An acceptor in a cubic valence band under uniaxial strain

The Luttinger parameters are γ₁ = 1, γ₂ = 0.05 and γ₃ = 0.3. With spin-3/2 matrices J, in effective atomic units, H = 0.5625p² − 0.05Σ_a p_a²J_a² − 0.3Σ_(a<b) p_ap_b(J_aJ_b + J_bJ_a) − 0.25J_z² − 1/r. Enclose E, the lowest level with F_z = L_z + J_z ≡ 1/2 mod 4 and even parity, in the 3D continuum.

Bounds, including intermediate ones, are rounded outwards (lower ones down, upper ones up). Gaps and percentages come from the printed numbers.

The bands' inverse masses are 0.9 and 1.1 along [001], and 0.4 and 1.6 along [111]. At p = 0 the states J_z = 3/2, 1/2, −1/2, −3/2 have energies −0.5625, −0.0625, −0.0625 and −0.5625, so the lowest edge is E₀ = −0.5625. The kinetic energy is ½p·Gp for a 12×12 matrix G, whose symmetric choice has eigenvalues 0.08902 (×4), 1.011 (×4), 1.8 (×2) and 2 (×2). The momenta commute, so −0.48iε_abc J_c + 0.33iε_abc J_c³ can be added to G_ab for free, which makes them 0.3957 (×4), 0.4080 (×4), 1.90125 (×2) and 2.49125 (×2).

The kinetic energy is at least 0.1975p², and the sector's lowest Coulomb level has n = 1, so E ≥ −1/(2·0.395·1²) − 0.5625 ≥ −1.8284. From above, the trial function e^(−λr) with nℓ, m, spin = 1s, 0, 1/2 has ⟨H⟩ = 0.5λ² − λ − 0.0625, and λ = 1 gives E ≤ −0.5625.

To prove E ≥ ε, show that H − ε has no negative eigenvalue. For a share t of the kinetic energy, write H − ε = [t(p² + λ²)/2 − 1/r] + W. The bracket is diagonal in the Sturmians, which are Coulomb functions with the common exponent λ and ⟨1/r⟩ = 1. Its entries are tλn − 1, with n = radial nodes + ℓ + 1, so only the first few are negative. W is a sum of squares ‖Xψ‖². Projecting each Xψ on a few Sturmians can only lower it, and leaves a finite matrix (Bazley–Fox).

Take t = 0.39, λ = 1.95 and ε = −1.304, so that W = ½p·(G − 0.39)p + diag(0.0000125, 0.5000125, 0.5000125, 0.0000125). Drop the last term, which is positive. Let c₁ to c₈ be ψ's coefficients on (nℓ, m, spin) = (1s, 0, 1/2), (2s, 0, 1/2), (3s, 0, 1/2), (3d, 2, −3/2), (3d, 1, −1/2), (3d, 0, 1/2), (3d, −1, 3/2), (3d, −2, −3/2). The bracket is nonnegative on all others, and on these it gives
  −0.2395c₁² + 0.521c₂² + 1.2815c₃² + 1.2815c₄² + 1.2815c₅² + 1.2815c₆² + 1.2815c₇² + 1.2815c₈².
Projected on n ≤ 2, the term in p·(G − t)p adds
  0.4461(c₁ − (√3/3)c₃ + (70√3/183)c₄ − (10√6/183)c₆ + (40√3/61)c₇ − (50√3/183)c₈)²
  + 0.8316(c₄ − 0.7082c₅ + 0.3377c₆ − 0.4036c₇ + 0.1682c₈)²
  + 0.1051(c₅ − 2.027c₆ + 0.5499c₇ + 0.9421c₈)²
  + 0.1088(c₆ − 0.08554c₇ − 0.4328c₈)²
  + 0.01885(c₇ − 0.1915c₈)²
  + 0.02178(c₈)².
The sum has the diagonal 0.207, 0.521, 1.43, 2.31, 1.80, 1.92, 2.04, 1.54. Eliminating c₈ down to c₁ gives the pivots 1.54, 2.01, 1.85, 1.69, 2.10, 1.37, 0.521, 0.010. With no negative pivots, E ≥ −1.304.

Now every square is projected on n ≤ N + 1 and ℓ ≤ max ℓ + 1. The upper bound is Rayleigh–Ritz's on n ≤ N, with its own λ, and both are checked in interval arithmetic.
N | max ℓ | functions | λ | t | lower | upper | gap/binding | seconds, given λ
1 | 0 | 1 | 1.5 | 0.39 | −1.05 | −0.56 | 2.3 | 0.09
2 | 1 | 2 | 1.4 | 0.38 | −0.96 | −0.56 | 1.8 | 0.1
3 | 2 | 8 | 1.2 | 0.39 | −0.89 | −0.758 | 0.61 | 0.1
5 | 4 | 29 | 1.2 | 0.35 | −0.822 | −0.7744 | 0.22 | 0.1
7 | 5 | 59 | 1.2 | 0.32 | −0.801 | −0.7777 | 0.11 | 0.1
10 | 6 | 156 | 1.2 | 0.31 | −0.7875 | −0.7791 | 0.039 | 0.2
14 | 7 | 268 | 2.5 | 0.07 | −0.7822 | −0.77943 | 0.013 | 0.4
20 | 8 | 640 | 3 | 0.048 | −0.78031 | −0.77952 | 0.0036 | 2
The binding energy obeys 0.21702 ≤ E₀ − E ≤ 0.21781, and relative gaps use its lower end. The earlier lower bounds fall short of the best upper one by 483% (G's least eigenvalue) and 242% (the worked projection).

Keeping only the lowest angular momenta, at N = 14 and the same λ, with t searched afresh:
max ℓ | its weight in ψ at N = 20 (uncertified) | lower | upper
0 | 0.7132 | −0.99 | −0.56
2 | 0.2807 | −0.807 | −0.769
4 | 0.0056 | −0.7831 | −0.7785

The best Ritz function's moments (uncertified), with the first trial's in brackets, are ⟨1/r⟩ ≈ 1.15 (1.00), ⟨r⟩ ≈ 1.50 (1.50), ⟨p²⟩ ≈ 2.08 (1.00), ⟨J_z⟩ ≈ 0.508 (0.500) and ⟨J_z²⟩ ≈ 0.812 (0.250).

Other levels, bounded the same way:
sector | level | lower | upper | level − E ≥ | ≤
F_z ≡ 3/2 mod 4, even | 1 | −1.15943 | −1.15906 | −0.37991 | −0.37875
F_z ≡ 3/2 mod 4, odd | 1 | −0.70947 | −0.70946 | 0.07005 | 0.07085
F_z ≡ 1/2 mod 4, odd | 1 | −0.70167 | −0.70166 | 0.07785 | 0.07865

Varying the coefficient of J_z²:
coefficient of J_z² | E₀ | binding at least | at most
0 | 0 | 0.63280 | 0.63318
−0.125 | −9/32 | 0.41441 | 0.41535
−0.25 | −0.5625 | 0.21702 | 0.21781
−0.5 | −1.125 | 0.06001 | 0.06029
−1 | −2.25 | 0.05740 | 0.05742